Confining the equilibrium size of ¹Σg⁺ in two electrons on charges 3/4, 1/2 and 3/4 (line)

Two electrons move in the continuum around fixed point charges: X(1), X(2) and X(3) lie on a line in that order, with spacing R. In atomic units Ĥ = h₁ + h₂ + 1/r₁₂ + C/R, with h = −∇²/2 − (3/4)/r_X(1) − (1/2)/r_X(2) − (3/4)/r_X(3). Here C/R is the centres' exact repulsion, so C is 2·(3/8)/1 + (9/16)/2 = 1.03125. The point group is D∞h, of whose rotations about the z axis only multiples of 45° are used to sort the states. E(R) is the lowest level in ¹Σg⁺ (totally symmetric). Where is its minimum, with the shape held fixed?

Bounds are rounded outwards (lower ones down, upper ones up), C is rounded down in the bound for small R, and each chord's constant term comes from its rounded slope. Gaps and percentages come from the printed numbers, and the gaps are rounded up.

At each size, h is replaced by certified lower bounds on its levels, and 1/r₁₂ by the smaller (Q r₁₂ Q)⁻¹ on a set Q of orbital pairs. That is Bazley's lower bound on E, and it also gives a ρ below the next level. A normalized ψ of K correlated Gaussians gives the upper bound λ, with residual r = (Ĥ − λ)ψ. For a shift c that makes Ĥ + c positive, (Ĥ − E)(Ĥ − ρ)/(Ĥ + c) ≥ 0. This weighted form of Temple's inequality puts E within the gap μ(ρ + c)/(ρ − λ) of λ, for a certified μ ≥ ⟨r|(Ĥ + c)⁻¹|r⟩, rounded up far enough to cover the rounding of λ. An uncertified scan with a small basis locates the well and guides the choice of sizes. At R = 1.45, where ρ = −0.424 and c = 2.199:

K | λ | weighted gap
8 | −0.7326 | 0.00755·1.775/0.3086 ≤ 0.0435
16 | −0.73536 | 0.00126·1.775/0.31136 ≤ 0.00719
32 | −0.735783 | 0.000166·1.775/0.311783 ≤ 0.000946
64 | −0.7358387 | 1.20×10⁻⁵·1.775/0.3118387 ≤ 0.0000684
128 | −0.73584252 | 1.08×10⁻⁶·1.775/0.31184252 ≤ 0.00000615
256 | −0.735842851 | 1.26×10⁻⁷·1.775/0.311842851 ≤ 0.000000718

The well's lowest upper bound is U = −0.735842851, at R = 1.45. Other sizes, each with its own c, can do with fewer Gaussians where they lie well above that:

R | Bazley | ρ | K | λ | weighted gap | best lower bound L | seconds
0.45 | −0.0217 | 0.544 | 8 | 0.0088 | 0.00718·3.753/0.5352 ≤ 0.0504 | −0.0217 | 4.3
0.95 | −0.6918 | −0.282 | 16 | −0.67244 | 0.000915·2.553/0.39044 ≤ 0.00599 | −0.67843 | 4.6
1.28 | −0.7448 | −0.396 | 64 | −0.7311373 | 1.13×10⁻⁵·1.929/0.3351373 ≤ 0.0000651 | −0.7312024 | 7.1
1.4 | −0.7477 | −0.418 | 128 | −0.73543489 | 9.22×10⁻⁷·1.816/0.31743489 ≤ 0.00000528 | −0.73544017 | 13
1.439 | −0.7475 | −0.423 | 256 | −0.735810482 | 1.25×10⁻⁷·1.791/0.312810482 ≤ 0.000000716 | −0.735811198 | 42
1.449 | −0.7477 | −0.425 | 256 | −0.735841166 | 1.32×10⁻⁷·1.774/0.310841166 ≤ 0.000000754 | −0.735841920 | 38
1.45 | −0.7477 | −0.424 | 256 | −0.735842851 | 1.26×10⁻⁷·1.775/0.311842851 ≤ 0.000000718 | −0.735843569 | 42
1.464 | −0.7474 | −0.426 | 256 | −0.735840728 | 1.34×10⁻⁷·1.76/0.309840728 ≤ 0.000000762 | −0.735841490 | 40
1.475 | −0.7473 | −0.427 | 256 | −0.735806468 | 1.01×10⁻⁷·1.764/0.308806468 ≤ 0.000000577 | −0.735807045 | 36
1.515 | −0.7466 | −0.433 | 128 | −0.73545761 | 1.02×10⁻⁶·1.737/0.30245761 ≤ 0.00000586 | −0.73546347 | 12
1.65 | −0.7421 | −0.444 | 64 | −0.7321899 | 1.32×10⁻⁵·1.641/0.2881899 ≤ 0.0000752 | −0.7322651 | 6.4
2.1 | −0.7170 | −0.462 | 32 | −0.70996 | 0.000193·1.457/0.24796 ≤ 0.00114 | −0.71110 | 4.3
3.5 | −0.6469 | −0.475 | 8 | −0.6428 | 0.00493·1.321/0.1678 ≤ 0.0389 | −0.6469 | 3.8
7.5 | −0.5942 | −0.459 | 8 | −0.59251 | 0.000813·1.394/0.13351 ≤ 0.00849 | −0.5942 | 4.0
16 | −0.5767 | −0.430 | 8 | −0.57606 | 0.000374·1.496/0.14606 ≤ 0.00384 | −0.5767 | 4.5

Scaling lengths by R turns R²Ĥ into a kinetic energy plus R times a fixed potential, so R²E is concave and lies above its chords. Between sizes a and b, R²(E − U) is therefore at least its own chord less |U|(R − a)(b − R). Give each size with L > U the reach w = R√((L − U)/|U|), rounded down. By Cauchy–Schwarz, E stays above U between two sizes whose reaches add up to more than the step between them:

R | L − U | w | w + next w, against the step
0.45 | 0.714142851 | 0.443 | 0.708 > 0.5
0.95 | 0.057412851 | 0.265 | 0.366 > 0.33
1.28 | 0.004640451 | 0.101 | 0.1337 > 0.12
1.4 | 0.000402681 | 0.0327 | 0.04213 > 0.039
1.439 | 0.000031653 | 0.00943 | 0.01105 > 0.01
1.449 | 0.000000931 | 0.00162 | —
1.45 | −0.000000718 | no reach | —
1.464 | 0.000001361 | 0.00199 | 0.01219 > 0.011
1.475 | 0.000035806 | 0.0102 | 0.0445 > 0.04
1.515 | 0.000379381 | 0.0343 | 0.1493 > 0.135
1.65 | 0.003577751 | 0.115 | 0.5 > 0.45
2.1 | 0.024742851 | 0.385 | 1.595 > 1.4
3.5 | 0.088942851 | 1.21 | 4.5 > 4
7.5 | 0.141642851 | 3.29 | 10.73 > 8.5
16 | 0.159142851 | 7.44 | —

For small R, uniting the centres and dropping the electrons' repulsion (1s², charge 2) gives E ≥ −4 + 1.0312/R, which is at least −0.57 up to R = 0.3. Its reach there is 0.142, and 0.585 > 0.15 joins it to R = 0.45. For large R, the lowest level of h is above −0.3361 at R = 16 and never falls on stretching (Lieb and Simon), so from there on E ≥ −0.6722 > U. Over all R, then, E is lowest between R = 1.449 and 1.464 (±0.51%). The chords there, rounded down to R²E ≥ 1.551064382 − 2.136672749R and 1.561587223 − 2.143929881R, keep E above −0.73584357 and −0.73585953, so that minimum is in [−0.73585953, −0.735842851]. The minimum is between 0.173342851 and 0.17335953 below separated centres with one 1s electron on a charge 3/4 and one 1s electron on another charge 3/4 (−9/32 − 9/32 = −0.5625), a depth known to ±0.0048%. Other ways of breaking up, or of changing shape, may lie lower. Bazley's bounds alone first exceed U at R = 0.95 and 2.1, going outwards.